A pentagon in the magnetic field B = 0.6

The vertices are (0, 0), (3, 1), (8, 3), (1, 8) and (0, 6). Bound the lowest eigenvalue λ₁ of the continuum (−i∇ − A)², with curl A = B and hard walls.

Bounds, including that on |A|, are rounded outwards (lower ones down, upper ones up). Percentages come from the printed bounds.

The flux is 0.6×34/2π = 3.25 quanta. Take A = B(−0.5y + 1.8, 0.5x − 1.6).

corner | A/B | squared
(0, 0) | (1.8, −1.6) | 5.8
(3, 1) | (1.3, −0.1) | 1.7
(8, 3) | (0.3, 2.4) | 5.85
(1, 8) | (−2.2, −1.1) | 6.05
(0, 6) | (−1.2, −1.6) | 4

So |A| ≤ 2.46B, and by the triangle inequality no √λₙ moves faster than 2.46 per unit of B. If the bound so carried for level n exceeds Ritz value n − 1, Lehmann–Goerisch restores tight lower bounds below n. Each step thus spends at least one level. At B = 0, where Lehmann–Goerisch starts the chain from Liu's bound on a higher level, 0.64805 ≤ λ₁ ≤ 0.64806. Each row carries one bound to the next field, checks it against the Ritz value below it, and encloses λ₁ there.

at the old B | new B | carried bound | Ritz | λ₁
λ₂₇ ≥ 12.49 | 0.025 | (√12.49 − 0.0615)² ≥ 12.05 | λ₂₆ ≤ 11.84 | 0.6483 to 0.6484
λ₂₅ ≥ 11.47 | 0.03 | (√11.47 − 0.0123)² ≥ 11.38 | λ₂₄ ≤ 11.22 | 0.6484 to 0.6485
λ₂₄ ≥ 11.08 | 0.035 | (√11.08 − 0.0123)² ≥ 10.99 | λ₂₃ ≤ 10.83 | 0.6486 to 0.6487
λ₂₃ ≥ 10.71 | 0.07 | (√10.71 − 0.0861)² ≥ 10.15 | λ₂₂ ≤ 10.07 | 0.6504 to 0.6505
λ₂₂ ≥ 9.974 | 0.08 | (√9.974 − 0.0246)² ≥ 9.819 | λ₂₁ ≤ 9.700 | 0.6511 to 0.6512
λ₂₁ ≥ 9.643 | 0.095 | (√9.643 − 0.0369)² ≥ 9.415 | λ₂₀ ≤ 9.292 | 0.6524 to 0.6525
λ₂₀ ≥ 9.238 | 0.11 | (√9.238 − 0.0369)² ≥ 9.015 | λ₁₉ ≤ 8.929 | 0.6539 to 0.6540
λ₁₉ ≥ 8.885 | 0.125 | (√8.885 − 0.0369)² ≥ 8.666 | λ₁₈ ≤ 8.572 | 0.6556 to 0.6557
λ₁₈ ≥ 8.533 | 0.135 | (√8.533 − 0.0246)² ≥ 8.389 | λ₁₇ ≤ 8.330 | 0.6568 to 0.6569
λ₁₇ ≥ 8.277 | 0.17 | (√8.277 − 0.0861)² ≥ 7.788 | λ₁₆ ≤ 7.757 | 0.6620 to 0.6621
λ₁₆ ≥ 7.698 | 0.195 | (√7.698 − 0.0615)² ≥ 7.360 | λ₁₅ ≤ 7.259 | 0.6664 to 0.6665
λ₁₅ ≥ 7.245 | 0.24 | (√7.245 − 0.1107)² ≥ 6.661 | λ₁₄ ≤ 6.585 | 0.6758 to 0.6759
λ₁₄ ≥ 6.565 | 0.255 | (√6.565 − 0.0369)² ≥ 6.377 | λ₁₃ ≤ 6.301 | 0.6794 to 0.6795
λ₁₃ ≥ 6.285 | 0.27 | (√6.285 − 0.0369)² ≥ 6.101 | λ₁₂ ≤ 6.064 | 0.6831 to 0.6832
λ₁₂ ≥ 6.044 | 0.295 | (√6.044 − 0.0615)² ≥ 5.745 | λ₁₁ ≤ 5.716 | 0.6899 to 0.6900
λ₁₁ ≥ 5.694 | 0.335 | (√5.694 − 0.0984)² ≥ 5.234 | λ₁₀ ≤ 5.157 | 0.7018 to 0.7019
λ₁₀ ≥ 5.152 | 0.405 | (√5.152 − 0.1722)² ≥ 4.399 | λ₉ ≤ 4.370 | 0.7262 to 0.7263
λ₉ ≥ 4.358 | 0.42 | (√4.358 − 0.0369)² ≥ 4.205 | λ₈ ≤ 4.158 | 0.7320 to 0.7321
λ₈ ≥ 4.153 | 0.435 | (√4.153 − 0.0369)² ≥ 4.003 | λ₇ ≤ 3.953 | 0.7380 to 0.7381
λ₇ ≥ 3.949 | 0.505 | (√3.949 − 0.1722)² ≥ 3.294 | λ₆ ≤ 3.271 | 0.7684 to 0.7685
λ₆ ≥ 3.263 | 0.57 | (√3.263 − 0.1599)² ≥ 2.710 | λ₅ ≤ 2.664 | 0.8002 to 0.8003
λ₅ ≥ 2.662 | 0.59 | (√2.662 − 0.0492)² ≥ 2.503 | λ₄ ≤ 2.467 | 0.8107 to 0.8108
λ₄ ≥ 2.463 | 0.6 | (√2.463 − 0.0246)² ≥ 2.386 | λ₃ ≤ 1.791 | 0.816072 to 0.816077

After 23 steps with 701 quintic functions (5.1 s), 0.816072 ≤ λ₁ ≤ 0.816077, a width of 0.0030% of the magnetic shift, which is about 0.816077 − 0.64805 = 0.168027. Also 1.262 ≤ λ₂ ≤ 1.263 and 1.790 ≤ λ₃ ≤ 1.791. The Landau bound λ₁ ≥ B reaches 74% of λ₁, and the diamagnetic bound, which is the field-free 0.64805, reaches 79%. Uncertified, the field-free state has the position covariance C ≈ [1.09, −0.08; −0.08, 1.04], so its shift B² det C/tr C ≈ 0.191 in the best linear gauge is 1.14 times the true one.